Three charges, L = 1 with even parity: a lower bound from the local energy, built term by term

Particles 1, 2 and 3 move with masses 1, 1 and 0.5 and charges −1, −1 and 4, and their centre of mass is at rest. The distances of 1 and 2 from 3 are a and b, and from each other u. Throughout, ∇² stands for Σ∇ᵢ²/mᵢ and ∇f·∇g for Σ∇ᵢf·∇ᵢg/mᵢ, summed over the moving particles. E is the lowest level with orbital angular momentum 1 and even parity. In units with ħ = 1, in which the Coulomb energy of unit charges at unit distance is 1,
  H = −∇²/2 + V, with V = −4/a − 4/b + 1/u.
A large variational calculation gives E ≈ −1.21996 (computed), and the continuum for this symmetry starts at −2/3 (the symmetry rules out s orbitals). The task is to prove a lower bound without a basis set.

The configurations are |a − b| ≤ u ≤ a + b. The cosines of the triangle's angles at 1, 2 and 3 are c₁ = (a² + u² − b²)/(2au), c₂ = (b² + u² − a²)/(2bu) and c = (a² + b² − u²)/(2ab). The Cartesian coordinates x₁, y₁, x₂, y₂ are measured from 3. The lowest state with angular momentum 0 about the z axis is unique and has no nodes beyond those that its symmetry forces, so it is χ times a function of a, b and u that is symmetric in a and b, where χ = x₁y₂ − y₁x₂. As ∇²χ = 0, ∇²(χf) = χΔf, where Δf = ∇²f + 2∇χ·∇f/χ. Then
  |∇a|² = 3, |∇b|² = 3, |∇u|² = 2, ∇a·∇b = 2c, ∇a·∇u = c₁, ∇b·∇u = c₂, Δa = 12/a, Δb = 12/b, Δu = 8/u.

The local energy of φ = χ exp(−S) is
  W = Hφ/φ = V + ΔS/2 − |∇S|²/2.
For any state ψ of this form, integration by parts gives ⟨ψ|H − W|ψ⟩ = ∫|∇ψ − ψ∇φ/φ|²/2 ≥ 0, so E ≥ inf W (Barta's inequality). Here S must be finite inside the region. It may have cusps, but no kink across a surface, which would add a delta function to W. W is concave in the coefficients of S, so optimizing them is a convex problem with one constraint for each configuration, and only a few constraints are active. Adding a multiple of f to S changes W at the rate Δf/2 − ∇S·∇f. It can raise the best bound by at most its coefficient times the sum of these rates, weighted by the active constraints' Lagrange multipliers. Limits are for ε → 0⁺. Where W diverges, the constraint is that its leading coefficient is not negative, and the rates are those of that coefficient. The rates use the printed coefficients. Multipliers and optimized values are only computed. The multipliers add up to 1, apart from those where W diverges, and negligible ones are left out. “Proved” means that W ≥ the bound, with its denominators cleared, was verified rigorously for all configurations by Bernstein subdivision. Proved bounds are rounded down, and the gaps and their percentages come from the bounds and E as printed.

Start with S = α(a + b) + βu, for which
  W = 2(3α − 2)/a + 2(3α − 2)/b + (4β + 1)/u − 3α² − β² − 2α²c − αβc₁ − αβc₂.
With β = 0 and α = 0.67, E ≥ −2.25 is proved, which leaves a gap of 1.0 to the computed E.
At the optimum, the active constraints are:
  (1) a = 1/ε + 5, b = 5, u = 1/ε (particle 1 far away, in line on the same side of 3): W → −5α² − β² + 6α/5 − 4/5, multiplier 1
  (2) a = 5 + ε, b = ε, u = 5 (particle 2 at 3, in line on the same side of 3): εW → 6α − 4, multiplier 0.91
Constraint (1) lies on a = 1/ε + b, u = 1/ε, where
  W → 2(3α − 2)/b − 3(5α/3 + β/3)²/2 − 5(α − β)²/6.

Each new term comes from a scan of simple ones, with constants sized from the variational wave function. Every candidate in turn is added, with all the coefficients roughly optimized, and one is picked by how much of the gap it closes, with a penalty for a long Δf. The other candidates shown are sampled afterwards, favouring those that gain, but leaving out any that beat it or nearly tie. Pairs of the candidates shown are tried too, though some may be skipped. A pair is kept only if it looks clearly better than those tried that include the term picked and have no tiny coefficient. The search also tries dropping a term that it added earlier, or changing any constant in it. These tries are reported only when they are adopted.

Round 1. About 120 candidates are tried for a term γf, including these:
  f = u²/(10 + u), Δf = 20/(10 + u) − 16u/(10 + u)² + 4u²/(10 + u)³.
  f = ab/(a + b + u), Δf = (a³ − 3a²b + 11a²u − 3ab² − 8abu + 2au² + b³ + 11b²u + 2bu² − 2u³)/(abu(a + b + u)).
  f = 1/(10 + a + u) + 1/(10 + b + u), Δf = −12/(a(10 + a + u)²) − 8/(u(10 + a + u)²) + 2(5 + 2c₁)/(10 + a + u)³ − 12/(b(10 + b + u)²) − 8/(u(10 + b + u)²) + 2(5 + 2c₂)/(10 + b + u)³.
  f = b²/(a + u) + a²/(b + u), Δf = 30/(a + u) − 12b²/(a(a + u)²) − 8b²/(u(a + u)²) − 4b(2c + c₂)/(a + u)² + 2b²(5 + 2c₁)/(a + u)³ + 30/(b + u) − 12a²/(b(b + u)²) − 8a²/(u(b + u)²) − 4a(2c + c₁)/(b + u)² + 2a²(5 + 2c₂)/(b + u)³.
  f = ab/(a + b), Δf = 2(6a⁴ + 5a³b + 5ab³ − 2abu² + 6b⁴)/(ab(a + b)³).
  f = a²/(10 + a) + b²/(10 + b), Δf = 30/(10 + a) − 24a/(10 + a)² + 6a²/(10 + a)³ + 30/(10 + b) − 24b/(10 + b)² + 6b²/(10 + b)³.
  f = (a − u)²/(3 + a + u) + (b − u)²/(3 + b + u).
With all the coefficients optimized again:
  f | rates at (1), (2) | weighted sum | best γ | bound
  u²/(10 + u) | 0, 0 | 0 | no gain (meaning under about 1% of what is left to gain)
  ab/(a + b + u) | −1.1, 3 | 1.6 | 0.27 | −1.91
  1/(10 + a + u) + 1/(10 + b + u) | 0, −0.027 | −0.025 | no gain
  b²/(a + u) + a²/(b + u) | −4.6, −6 | −10 | −0.085 | −1.81
  ab/(a + b) | −2.2, 6 | 3.3 | 0.13 | −1.94
  a²/(10 + a) + b²/(10 + b) | −4.5, 0 | −4.5 | −0.70 | −1.43
  (a − u)²/(3 + a + u) + (b − u)²/(3 + b + u) | 6.5, −9.8 | −2.4 | no gain
Keep a²/(10 + a) + b²/(10 + b), so that S = α(a + b) + βu + γ(a²/(10 + a) + b²/(10 + b)).
With γ = −0.7, β = 0.34 and α = 0.8, E ≥ −1.44 is proved, which leaves a gap of 0.22.
At the optimum, the active constraint is:
  (1) a = 4.73, b = 1.78, u = 4.07 (58° apart as seen from 3): multiplier 1

Round 2. About 110 candidates are tried for a term δf, including these:
  f = ab/(20 + a + b)², Δf = 12a/(b(20 + a + b)²) + 12b/(a(20 + a + b)²) + 4c/(20 + a + b)² − 4a(9 + 2c)/(20 + a + b)³ − 4b(9 + 2c)/(20 + a + b)³ + 12ab(3 + 2c)/(20 + a + b)⁴.
  f = (a − b)²/(20 + a + b)², Δf = 24(a − b)/(a(20 + a + b)²) − 24(a − b)/(b(20 + a + b)²) + 4(3 − 2c)/(20 + a + b)² − 24(a − b)²/(a(20 + a + b)³) − 24(a − b)²/(b(20 + a + b)³) + 12(3 + 2c)(a − b)²/(20 + a + b)⁴.
  f = ln(50 + u²), Δf = 20/(50 + u²) − 8u²/(50 + u²)².
  f = b²/(a + u) + a²/(b + u).
  f = (a − b)²/(2 + u), Δf = 24(a − b)/(a(2 + u)) − 24(a − b)/(b(2 + u)) + 4(3 − 2c)/(2 + u) − 8(a − b)²/(u(2 + u)²) + 4(a − b)(c₂ − c₁)/(2 + u)² + 4(a − b)²/(2 + u)³.
  f = ab/(a + b + u).
One more from the sample is left out, because its weighted sum of rates is unreliable.
With all the coefficients optimized again:
  f | rate at (1) | best δ | bound
  ab/(20 + a + b)² | 0.0043 | 19 | −1.375
  (a − b)²/(20 + a + b)² | −0.012 | −5.6 | −1.373
  ln(50 + u²) | 0.018 | 3.6 | −1.383
  b²/(a + u) + a²/(b + u) | −1.0 | −0.087 | −1.341
  (a − b)²/(2 + u) | −1.5 | −0.058 | −1.350
  ab/(a + b + u) | 0.28 | 0.54 | −1.324
Keep ab/(a + b + u), so that S = α(a + b) + βu + γ(a²/(10 + a) + b²/(10 + b)) + δab/(a + b + u).
With δ = 0.54, γ = −0.2, β = 0.34 and α = 0.502, E ≥ −1.329 is proved, which leaves a gap of 0.11.
At the optimum, the active constraints are:
  (1) a = 2.64, b = 2.64, u = 3.36 (79° apart as seen from 3): multiplier 0.736
  (2) a = 10.3, b = 2.3, u = 8 (in line on the same side of 3): multiplier 0.26
  (3) a = 0.25, b = 0.25, u = 0.5 (in line on opposite sides of 3): multiplier 0.004
Constraint (3) lies on a = 0.5u, b = 0.5u, where
  W = (24α + 4β + 3δ − 15)/u + 30γ/(10 + 0.5u) − 12γu/(10 + 0.5u)² + 3γu²/(2(10 + 0.5u)³) − 3(α/3 + β/3 + δ/24 + γu/(3(10 + 0.5u)) − γu²/(12(10 + 0.5u)²))²/2 − 5(α + β + δ/8 + γu/(10 + 0.5u) − γu²/(4(10 + 0.5u)²))²/6.

Round 3. About 110 candidates are tried for a term ηf, including these:
  f = au/(a + b + u) + bu/(a + b + u), Δf = 2(4a²b − a²u + 4ab² − 4abu + 2au² − b²u + 2bu² + 2u³)/(abu(a + b + u)).
  f = au/(3 + a + u) + bu/(3 + b + u).
  f = ln(100 + a² + u²) + ln(100 + b² + u²), Δf = 50/(100 + a² + u²) − 12a²/(100 + a² + u²)² − 8u²/(100 + a² + u²)² − 8auc₁/(100 + a² + u²)² + 50/(100 + b² + u²) − 12b²/(100 + b² + u²)² − 8u²/(100 + b² + u²)² − 8buc₂/(100 + b² + u²)².
  f = ln(3 + a + b), Δf = 12/(a(3 + a + b)) + 12/(b(3 + a + b)) − 2(3 + 2c)/(3 + a + b)².
  f = u²/(5 + a + b + u), Δf = 20/(5 + a + b + u) − 12u²/(a(5 + a + b + u)²) − 12u²/(b(5 + a + b + u)²) − 4u(4 + c₁ + c₂)/(5 + a + b + u)² + 4u²(4 + 2c + c₁ + c₂)/(5 + a + b + u)³.
  f = u², Δf = 20. It makes ε²W → −4η² at a = 1/ε + 5, b = 5, u = 1/ε, so η = 0.
With all the coefficients optimized again:
  f | rates at (1), (2), (3) | weighted sum | best η | bound
  au/(a + b + u) + bu/(a + b + u) | −0.086, −0.36, 13 | −0.10 | −0.50 | −1.291
  au/(3 + a + u) + bu/(3 + b + u) | −0.073, −0.49, 6.6 | −0.15 | −0.19 | −1.300
  ln(100 + a² + u²) + ln(100 + b² + u²) | 0.083, −0.11, 0.45 | 0.034 | 2.5 | −1.284
  ln(3 + a + b) | 0.013, −0.15, 13 | 0.023 | 0.71 | −1.321
  u²/(5 + a + b + u) | 0.014, 0.37, 0.90 | 0.11 | 0.56 | −1.279
Keep u²/(5 + a + b + u), so that S = α(a + b) + βu + γ(a²/(10 + a) + b²/(10 + b)) + δab/(a + b + u) + ηu²/(5 + a + b + u).
With η = 0.56, δ = 0.54, γ = −0.2, β = 0.07 and α = 0.546, E ≥ −1.28 is proved, which leaves a gap of 0.060.
At the optimum, the active constraints are:
  (1) a = 3.42, b = 2.85, u = 3.62 (70° apart as seen from 3): multiplier 0.67
  (2) a = 4.89, b = 2.57, u = 4.12 (57° apart as seen from 3): multiplier 0.29
  (3) a = 1/ε + 0.65, b = 0.65, u = 1/ε + 1.3 (particle 1 far away, in line on opposite sides of 3): multiplier 0.04
  (4) a = 0.5ε, b = 0.5ε, u = ε (both at 3, in line on opposite sides of 3): εW → 24α + 4β + 3δ − 15, multiplier 0.014
Constraint (3) lies on a = 1/ε + 0.5ℓ, b = 0.5ℓ, u = 1/ε + ℓ for some ℓ, where
  W → (12α + 6δ − 3η − 8)/ℓ + 15γ/(10 + 0.5ℓ) − 6γℓ/(10 + 0.5ℓ)² + 3γℓ²/(4(10 + 0.5ℓ)³) − 3(α/3 + β/3 + γ − δ/3 + η/6 − 2γℓ/(3(10 + 0.5ℓ)) + γℓ²/(6(10 + 0.5ℓ)²))²/2 − 5(α + β + 0.5δ + 0.5η + γℓ/(10 + 0.5ℓ) − 0.25γℓ²/(10 + 0.5ℓ)²)²/6.

Round 4. About 110 candidates are tried for a term ζf, including these:
  f = u/(3 + a + b), Δf = 8/(u(3 + a + b)) − 2(c₁ + c₂)/(3 + a + b)² − 12u/(a(3 + a + b)²) − 12u/(b(3 + a + b)²) + 4u(3 + 2c)/(3 + a + b)³.
  f = ab/(3 + a + b)², Δf = 12a/(b(3 + a + b)²) + 12b/(a(3 + a + b)²) + 4c/(3 + a + b)² − 4a(9 + 2c)/(3 + a + b)³ − 4b(9 + 2c)/(3 + a + b)³ + 12ab(3 + 2c)/(3 + a + b)⁴.
  f = au/(5 + a + b + u) + bu/(5 + a + b + u).
  f = (a − b)²/(3 + a + b), Δf = 24(a − b)/(a(3 + a + b)) − 24(a − b)/(b(3 + a + b)) + 4(3 − 2c)/(3 + a + b) − 12(a − b)²/(a(3 + a + b)²) − 12(a − b)²/(b(3 + a + b)²) + 4(3 + 2c)(a − b)²/(3 + a + b)³.
  f = ln(10 + (a − u)²) + ln(10 + (b − u)²).
With all the coefficients optimized again:
  f | rates at (1), (2), (3), (4) | weighted sum | best ζ | bound
  u/(3 + a + b) | 0.037, 0.068, 0, 1.3 | 0.063 | 0.25 | −1.269
  ab/(3 + a + b)² | −0.025, −0.020, 0, 0 | −0.023 | −1.3 | −1.257
  au/(5 + a + b + u) + bu/(5 + a + b + u) | −0.14, −0.21, 1.4, 0 | −0.099 | −0.087 | −1.272
  (a − b)²/(3 + a + b) | 0.47, −0.0098, −21, 0 | −0.53 | −0.080 | −1.259
  ln(10 + (a − u)²) + ln(10 + (b − u)²) | 0.72, 0.38, 0.011, 0 | 0.59 | 0.025 | −1.269
Keep ab/(3 + a + b)², so that S = α(a + b) + βu + γ(a²/(10 + a) + b²/(10 + b)) + δab/(a + b + u) + ηu²/(5 + a + b + u) + ζab/(3 + a + b)².
With ζ = −1.3, η = 0.6, δ = 0.65, γ = −0.21, β = 0.05 and α = 0.537, E ≥ −1.259 is proved, which leaves a gap of 0.039.
At the optimum, the active constraints are:
  (1) a = 4.45, b = 2.83, u = 3.84 (59° apart as seen from 3): multiplier 0.577
  (2) a = 3.45, b = 2.94, u = 3.59 (68° apart as seen from 3): multiplier 0.32
  (3) a = 9.05, b = 0.95, u = 10 (in line on opposite sides of 3): multiplier 0.09
  (4) a = 1, b = 1, u = 2 (in line on opposite sides of 3): multiplier 0.01
  (5) a = 0.2, b = 0.2, u = 0.4 (in line on opposite sides of 3): multiplier 0.003

Round 5. About 90 candidates are tried for a term κf, including these:
  f = (b − u)³/(10 + a)² + (a − u)³/(10 + b)².
  f = 1/(30 + a + b + u), Δf = −12/(a(30 + a + b + u)²) − 12/(b(30 + a + b + u)²) − 8/(u(30 + a + b + u)²) + 4(4 + 2c + c₁ + c₂)/(30 + a + b + u)³.
  f = (b − u)²/(10 + a)² + (a − u)²/(10 + b)².
  f = ab/(20 + a + b)².
  f = ln(50 + u²).
With all the coefficients optimized again:
  f | rates at (1), (2), (3), (4), (5) | weighted sum | best κ | bound
  (b − u)³/(10 + a)² + (a − u)³/(10 + b)² | −0.044, −0.055, 4.1, 0.13, 0.015 | 0.33 | 0.0076 | −1.256
  1/(30 + a + b + u) | 0.00076, 0.00049, −0.0015, −0.0091, −0.070 | 0.00016 | 56 | −1.254
  (b − u)²/(10 + a)² + (a − u)²/(10 + b)² | 0.0392, 0.0472, −0.335, −0.142, −0.111 | 0.0058 | no gain
  ab/(20 + a + b)² | −0.0042, −0.0028, 0.041, 0.015, 0.023 | 0.00059 | 2.5 | −1.256
  ln(50 + u²) | 0.030, 0.024, −0.19, 0.060, 0.18 | 0.0090 | 1.3 | −1.248
Keep ln(50 + u²), so that S = α(a + b) + βu + γ(a²/(10 + a) + b²/(10 + b)) + δab/(a + b + u) + ηu²/(5 + a + b + u) + ζab/(3 + a + b)² + κ ln(50 + u²).
With κ = 1.3, ζ = −2, η = 0.51, δ = 0.68, γ = −0.28, β = −0.08 and α = 0.562, E ≥ −1.249 is proved, which leaves a gap of 0.029.
At the optimum, the active constraints are:
  (1) a = 4.52, b = 2.65, u = 4.13 (64° apart as seen from 3): multiplier 0.914
  (2) a = 7, b = 1, u = 8 (in line on opposite sides of 3): multiplier 0.08
  (3) a = 0.25, b = 0.25, u = 0.5 (in line on opposite sides of 3): multiplier 0.006
  (4) a = 5 + ε, b = 5, u = ε (particles 1 and 2 together): εW → 4β − δ + 1, multiplier 0.016

Round 6. About 45 candidates are tried for a term νf, including these:
  f = 1/(3 + a + b), Δf = −12/(a(3 + a + b)²) − 12/(b(3 + a + b)²) + 4(3 + 2c)/(3 + a + b)³.
  f = (a − b)²/(3 + a + b).
  f = ln(3 + a + b).
  f = (b − u)²/(10 + a)² + (a − u)²/(10 + b)².
With all the coefficients optimized again:
  f | rates at (1), (2), (3), (4) | weighted sum | best ν | bound
  1/(3 + a + b) | 0.015, −0.041, −3.8, 0 | −0.012 | −0.54 | −1.2430
  (a − b)²/(3 + a + b) | 0.16, −4.6, 2.9, 0 | −0.20 | −0.11 | −1.2373
  ln(3 + a + b) | −0.11, 0.46, 13, 0 | 0.014 | 0.32 | −1.2447
  (b − u)²/(10 + a)² + (a − u)²/(10 + b)² | 0.040, −0.31, −0.11, −0.36 | 0.0053 | 0.34 | −1.2470
Keep (a − b)²/(3 + a + b), so that S = α(a + b) + βu + γ(a²/(10 + a) + b²/(10 + b)) + δab/(a + b + u) + ηu²/(5 + a + b + u) + ζab/(3 + a + b)² + κ ln(50 + u²) + ν(a − b)²/(3 + a + b).
With ν = −0.11, κ = 0.9, ζ = −2.2, η = 0.76, δ = 0.27, γ = −0.223, β = −0.178 and α = 0.6404, E ≥ −1.2378 is proved, which leaves a gap of 0.018.

In all, S = 0.6404(a + b) − 0.178u − 0.223(a²/(10 + a) + b²/(10 + b)) + 0.27ab/(a + b + u) + 0.76u²/(5 + a + b + u) − 2.2ab/(3 + a + b)² + 0.9 ln(50 + u²) − 0.11(a − b)²/(3 + a + b)
gives E ≥ −1.2378. The gap is 1.7% of the first one, and 3.2% of the binding energy. Optimized, all the terms give −1.2373, and leaving out one that was added earlier would give:
  without a²/(10 + a) + b²/(10 + b): −1.90
  without ab/(a + b + u): −1.247
  without u²/(5 + a + b + u): −1.270
  without ab/(3 + a + b)²: −1.254
  without ln(50 + u²): −1.249